Rydberg blockade on a truncated tetrahedron, at detuning Δ = 2

Among 12 atoms, the blockaded pairs are the path 1–2–…–12, 1–11, 1–12, 2–4, 3–9, 5–7, 6–12, 8–10. No such pair may be doubly excited. In units of half the Rabi frequency, H = −Σ σˣᵢ − Δk on the allowed configurations, where k counts excited atoms and Δ = 2. Bound the lowest energy E₀.

Bounds, including those on Hψ/ψ, ⟨k⟩ and the cliques' levels, are rounded outwards (lower ones down, upper ones up). Widths come from the printed bounds.

Keeping the blockade only inside the cliques {1,11,12}, {2,3,4}, {5,6,7}, {8,9,10} enlarges the space, which can only lower the energy. Each clique is then a superatom whose drive grows as √size, with lowest level −(2 + √(4 + 4×3))/2 = −3, so E₀ ≥ −4×3 = −12.

Off-diagonal elements are ≤ 0, so E₀ ≥ min Hψ/ψ for any ψ > 0 (Barta). The N(k) configurations with k excitations leave at most F(k) atoms free to be excited. Take ψ = 1ᵏ. Then Hψ/ψ (last column) is lowest for an excited set that leaves the most free:
k | N | such a set | its free atoms | F | −k − 2k − F ≥
0 | 1 | {} | {1…12} | 12 | −12
1 | 12 | {1} | {3…10} | 8 | −11
2 | 48 | {1,3} | {5,6,7,8,10} | 5 | −11
3 | 72 | {1,3,10} | {5,6,7} | 3 | −12
4 | 30 | {1,3,5,8} | {} | 0 | −12
So this ψ gives E₀ ≥ −12.00. From above, ψ = 1.2ᵏ weights the rows by N×1.44ᵏ ≈ 1, 17.3, 99.5, 215, 129. The unrounded weights give ⟨k⟩ ≥ 2.982, so E₀ ≤ −(2 + 2/1.2)⟨k⟩ ≤ −10.93.

Now let ψ be any function of k. Barta gives E₀ ≥ −11.75 if every ratio r(k) = ψ(k+1)/ψ(k) has F(k)r(k) ≤ 11.75 − 2k − k/r(k−1). Rounding each down:
  r(0) = 11.75/12 → 0.979
  r(1) = (11.75 − 2 − 1/0.979)/8 → 1.091
  r(2) = (11.75 − 4 − 2/1.091)/5 → 1.183
  r(3) = (11.75 − 6 − 3/1.183)/3 → 1.071
and finally 11.75 − 8 − 4/1.071 ≈ 0.015 ≥ 0. This is a tridiagonal eigenproblem with squared off-diagonals (k+1)F(k) = 12, 16, 15, 12. Rayleigh's upper bound replaces F(k) by its mean (k+1)N(k+1)/N(k), giving 12, 2²×48/12 ≈ 16.0, 3²×72/48 ≈ 13.5, 4²×30/72 ≈ 6.67.

Barta's and Rayleigh's bounds, each optimized separately, with parameters counted after symmetry and widths relative to the 3.0982 that driving provably gains below −8:
  ψ(k), from the two tridiagonal eigenvalues (4 parameters): [−11.7438, −10.9733], 25%
  × a factor per free atom (5 parameters): [−11.1656, −11.0926], 2.4%
  eigenvector (all 163 configurations): [−11.0983, −11.0982]

Elsewhere ψ(k) gives [−2.50, −2.49] at Δ = −4, [−6.56, −6.26] at Δ = 0 and [−80.60, −80.33] at Δ = 20. For large Δ the ends approach −4Δ − 12/Δ and −4Δ − 6.67/Δ.